The curvature of the energy in N for the Bose–Hubbard model on a triangle

The bonds ⟨ij⟩ are 1–2, 1–3, 2–3. N bosons have H = −Σ t(bᵢ†bⱼ + bⱼ†bᵢ) + Σ U nᵢ(nᵢ − 1)/2. With E(N) the lowest eigenvalue, is G = E(N + 1) + E(N − 1) − 2E(N) positive?
  (a) N = 4; t = 2; U = 1
  (b) N = 4; t = 1; U = 12

Bounds are rounded outwards (lower ones down, upper ones up). Percentages come from the rounded numbers as printed.

(a) Take N = 3. Use the symmetric wavefunction ψ of the N positions, labelled by the sites' occupations. A hop from a site with n bosons then carries a factor n. No off-diagonal element is positive, so by Perron–Frobenius some ground state is nonnegative and has every symmetry. Up to the site permutations (1 2 3) and (1 2), the amplitudes (with their weights) are ψ₁ on 300 (3), ψ₂ on 210 (18), ψ₃ on 111 (6). The weight w counts the configurations that share an amplitude, times N!/Π nᵢ!. H is symmetric for the squared norm Σ wψ², and ⟨H⟩ = Σ wψ(Hψ)/Σ wψ². On the amplitudes, H acts as
  (Hψ)₁ = 3ψ₁ − 12ψ₂
  (Hψ)₂ = −2ψ₁ − 5ψ₂ − 4ψ₃
  (Hψ)₃ = −12ψ₂
For any positive ψ, the lowest level is a weighted average of the entry-by-entry ratios Hψ/ψ, as the overlap of ψ with that nonnegative ground state shows. So the least ratio is a lower bound (Barta), while ⟨H⟩ is an upper bound. ψ = (30, 35, 38) gives Hψ = (−330, −387, −420), with ratios of about −11, −11.06, −11.05. The least gives E(3) ≥ −387/35 ≥ −11.0572, and ⟨H⟩ = (−29700 − 243810 − 95760)/(2700 + 22050 + 8664) ≤ −11.0513.

Take N = 4. The amplitudes (with their weights) are ψ₁ on 400 (3), ψ₂ on 310 (24), ψ₃ on 220 (18), ψ₄ on 211 (36). Now
  (Hψ)₁ = 6ψ₁ − 16ψ₂
  (Hψ)₂ = −2ψ₁ + ψ₂ − 6ψ₃ − 6ψ₄
  (Hψ)₃ = −8ψ₂ + 2ψ₃ − 8ψ₄
  (Hψ)₄ = −4ψ₂ − 4ψ₃ − 7ψ₄
ψ = (10, 12, 13, 14) gives Hψ = (−132, −170, −182, −198), with ratios of about −13.2, −14.17, −14, −14.14. The least gives E(4) ≥ −85/6 ≥ −14.1667, and ⟨H⟩ = (−3960 − 48960 − 42588 − 99792)/(300 + 3456 + 3042 + 7056) ≤ −14.0970.

Take N = 5. The amplitudes (with their weights) are ψ₁ on 500 (3), ψ₂ on 410 (30), ψ₃ on 320 (60), ψ₄ on 311 (60), ψ₅ on 221 (90). Now
  (Hψ)₁ = 10ψ₁ − 20ψ₂
  (Hψ)₂ = −2ψ₁ + 4ψ₂ − 8ψ₃ − 8ψ₄
  (Hψ)₃ = −4ψ₂ − 2ψ₃ − 4ψ₄ − 6ψ₅
  (Hψ)₄ = −4ψ₂ − 4ψ₃ + 3ψ₄ − 12ψ₅
  (Hψ)₅ = −4ψ₃ − 8ψ₄ − 6ψ₅
ψ = (16, 21, 24, 26, 28) gives Hψ = (−260, −348, −404, −438, −472), with ratios of about −16.25, −16.57, −16.83, −16.85, −16.86. The least gives E(5) ≥ −118/7 ≥ −16.8572, and ⟨H⟩ = (−12480 − 219240 − 581760 − 683280 − 1189440)/(768 + 13230 + 34560 + 40560 + 70560) ≤ −16.8226.

Hence G ≥ −16.8572 − 11.0572 − 2·(−14.097) = 0.2796 and G ≤ −16.8226 − 11.0513 − 2·(−14.1667) = 0.4595, a range of 56% of the uncertified numerical value 0.322. So G > 0, and at any chemical potential μ strictly between −3.0398 and −2.7602, E − μN is lower at N = 4 than at 3 or 5.

(b) Take N = 3. Up to the site permutations (1 2 3) and (1 2), the amplitudes (with their weights) are ψ₁ on 300 (3), ψ₂ on 210 (18), ψ₃ on 111 (6). Now
  (Hψ)₁ = 36ψ₁ − 6ψ₂
  (Hψ)₂ = −ψ₁ + 9ψ₂ − 2ψ₃
  (Hψ)₃ = −6ψ₂
ψ = (1, 5, 25) gives Hψ = (6, −6, −30), with ratios 6, −1.2, −1.2. The least gives E(3) ≥ −6/5 = −1.2, and ⟨H⟩ = (18 − 540 − 4500)/(3 + 450 + 3750) = −558/467 ≤ −1.1948.

Take N = 4. The amplitudes (with their weights) are ψ₁ on 400 (3), ψ₂ on 310 (24), ψ₃ on 220 (18), ψ₄ on 211 (36). Now
  (Hψ)₁ = 72ψ₁ − 8ψ₂
  (Hψ)₂ = −ψ₁ + 35ψ₂ − 3ψ₃ − 3ψ₄
  (Hψ)₃ = −4ψ₂ + 24ψ₃ − 4ψ₄
  (Hψ)₄ = −2ψ₂ − 2ψ₃ + 8ψ₄
ψ = (1, 5, 10, 36) gives Hψ = (32, 36, 76, 258), with ratios of about 32, 7.2, 7.6, 7.17. The least gives E(4) ≥ 43/6 ≥ 7.1666, and ⟨H⟩ = (96 + 4320 + 13680 + 334368)/(3 + 600 + 1800 + 46656) ≤ 7.1845.

Take N = 5. The amplitudes (with their weights) are ψ₁ on 500 (3), ψ₂ on 410 (30), ψ₃ on 320 (60), ψ₄ on 311 (60), ψ₅ on 221 (90). Now
  (Hψ)₁ = 120ψ₁ − 10ψ₂
  (Hψ)₂ = −ψ₁ + 71ψ₂ − 4ψ₃ − 4ψ₄
  (Hψ)₃ = −2ψ₂ + 45ψ₃ − 2ψ₄ − 3ψ₅
  (Hψ)₄ = −2ψ₂ − 2ψ₃ + 36ψ₄ − 6ψ₅
  (Hψ)₅ = −2ψ₃ − 4ψ₄ + 20ψ₅
ψ = (1, 2, 5, 12, 33) gives Hψ = (100, 73, 98, 220, 602), with ratios of about 100, 36.5, 19.6, 18.33, 18.24. The least gives E(5) ≥ 602/33 ≥ 18.2424, and ⟨H⟩ = (300 + 4380 + 29400 + 158400 + 1787940)/(3 + 120 + 1500 + 8640 + 98010) ≤ 18.2910.

Hence G ≥ 18.2424 − 1.2 − 2·7.1845 = 2.6734 and G ≤ 18.291 − 1.1948 − 2·7.1666 = 2.763, a range of 3.3% of the numerical value 2.717. So G > 0, and at any chemical potential μ strictly between 8.3845 and 11.0579, E − μN is lower at N = 4 than at 3 or 5.